Driven two-mode Jaynes–Cummings model with a Stark term and a Kerr term: bounds on ⟨a†²a²⟩

A doublet (σz = ±1, σ₊ = σ₋† = |↑⟩⟨↓|) couples to untruncated oscillators a and b. In units of a's quantum,
H = a†a + b†b + 1.5σz + 0.1σz a†a + 0.5a†²a² + 0.2(abσ₊ + a†b†σ₋) + 1.5(σ₊ + σ₋).
Enclose ⟨a†²a²⟩ in the lowest of the states that H connects to |0,0,↓⟩ (no quanta in a, none in b).

Bounds are rounded outwards (lower ones down, upper ones up), and pivots are rounded down. Widths come from the printed numbers.

abσ₊ annihilates |0,0,↓⟩, and σ₊ and a†b†σ₋ alternately generate |0,0,↓⟩, |0,0,↑⟩, |1,1,↓⟩, |1,1,↑⟩, |2,2,↓⟩, …. In this chain d(n) = ⟨n|H|n⟩ and β(n) = ⟨n−1|H|n⟩², counting sites from 0.
|j,j,↓⟩: d(2j) = j + j − 1.5 − 0.1j + 0.5j(j−1) = 0.5j² + 1.4j − 1.5, β(2j) = 0.04j².
|j,j,↑⟩: d(2j+1) = j + j + 1.5 + 0.1j + 0.5j(j−1) = 0.5j² + 1.6j + 1.5, β(2j+1) = 2.25.
Thus d = −1.5, 1.5, 0.4, 3.6, 3.3, 6.7, 7.2, 10.8, … and β = 0, 2.25, 0.04, 2.25, 0.16, 2.25, 0.36, 2.25, ….

The lowest state is a trial state for H + εa†²a², whose lowest level therefore obeys E(ε) ≤ E(0) + ε⟨a†²a²⟩. So E(0) is needed from above, and E(±ε) from below. The state ψ = (100, −42, 4, −1) has Σψ² = 11781 and Σdψ² = −15000 + 2646 + 6.4 + 3.6 = −12344, and the links subtract 2(4200√2.25 + 168√0.04 + 4√2.25) ≥ 12679.2, so ⟨H⟩ ≤ (−12344 − 12679.2)/11781 ≤ −2.124. Its own value of a†²a², (0)/11781 ≈ 0, is no bound.

For ε = 0.05, d(2j) = 0.55j² + 1.35j − 1.5 and d(2j+1) = 0.55j² + 1.55j + 1.5. For any weight q > 0, a link can lower the energy by at most qψ(n)² + (β/q)ψ(n−1)², by a completed square. So H ≥ diag R, with R(n) = d(n) − q(n) − β(n+1)/q(n+1) and q(0) = 0. The weights q(2j) = 2j and q(2j+1) = 5 give
R(2j) = 0.55j² + 1.35j − 1.5 − 2j − 0.45 = 0.55j² − 0.65j − 1.95,
R(2j+1) = 0.55j² + 1.55j + 1.5 − 5 − 0.02(j+1) = 0.55j² + 1.53j − 3.52.
Beyond site 3, R(n) ≥ R(4) = −1.05 ≥ x = −2.1242, so there the pivots of H − x, eliminated inwards by p(n) = d(n) − x − β(n+1)/p(n+1), are at least q(n). From q(4) = 4, rounding down:
p(3): 5.7242 − 0.16/4 → 5.6842
p(2): 2.5242 − 2.25/5.6842 → 2.1283
p(1): 3.6242 − 0.04/2.1283 → 3.6054
p(0): 0.6242 − 2.25/3.6054 → 0.0001
All are positive, so E(0.05) ≥ −2.1242.

For ε = −0.05, d(2j) = 0.45j² + 1.45j − 1.5 and d(2j+1) = 0.45j² + 1.65j + 1.5. The same q gives R(2j) = 0.45j² − 0.55j − 1.95 and R(2j+1) = 0.45j² + 1.63j − 3.52. Beyond site 3, R(n) ≥ R(4) = −1.25 ≥ x = −2.1242, and from q(4) = 4:
p(3): 5.7242 − 0.16/4 → 5.6842
p(2): 2.5242 − 2.25/5.6842 → 2.1283
p(1): 3.6242 − 0.04/2.1283 → 3.6054
p(0): 0.6242 − 2.25/3.6054 → 0.0001
So E(−0.05) ≥ −2.1242.

Hence ⟨a†²a²⟩ ≥ (−2.1242 + 2.124)/0.05 = −0.004 (which is trivial) and ⟨a†²a²⟩ ≤ (−2.124 + 2.1242)/0.05 = 0.004. With more digits in the energies, and ⟨a†²a²⟩ ≈ 1.11e-6 as the scale:
last site kept | ε | lower | upper | width/⟨a†²a²⟩
1 | ±0.1 | −0.030 | 0.030 | 54054
1 | ±0.01 | −0.30 | 0.30 | 540541
1 | ±0.001 | −2.95 | 2.95 | 5315315
3 | ±0.1 | −0.000036 | 0.000036 | 65
3 | ±0.01 | −0.00036 | 0.00036 | 649
3 | ±0.001 | −0.0036 | 0.0036 | 6486
5 | ±0.1 | 0.00000106 | 0.00000118 | 0.11
5 | ±0.01 | 0.00000101 | 0.00000122 | 0.19
5 | ±0.001 | 0.0000001 | 0.0000021 | 1.8

The curvature −E″(0) ≈ 9.1e-7 adds about 9.1e-7|ε| to the width at small ε, while errors in the energies are divided by |ε|. From the row with last site 5 and ε = ±0.1, 0.00000106 ≤ ⟨a†²a²⟩ ≤ 0.00000118.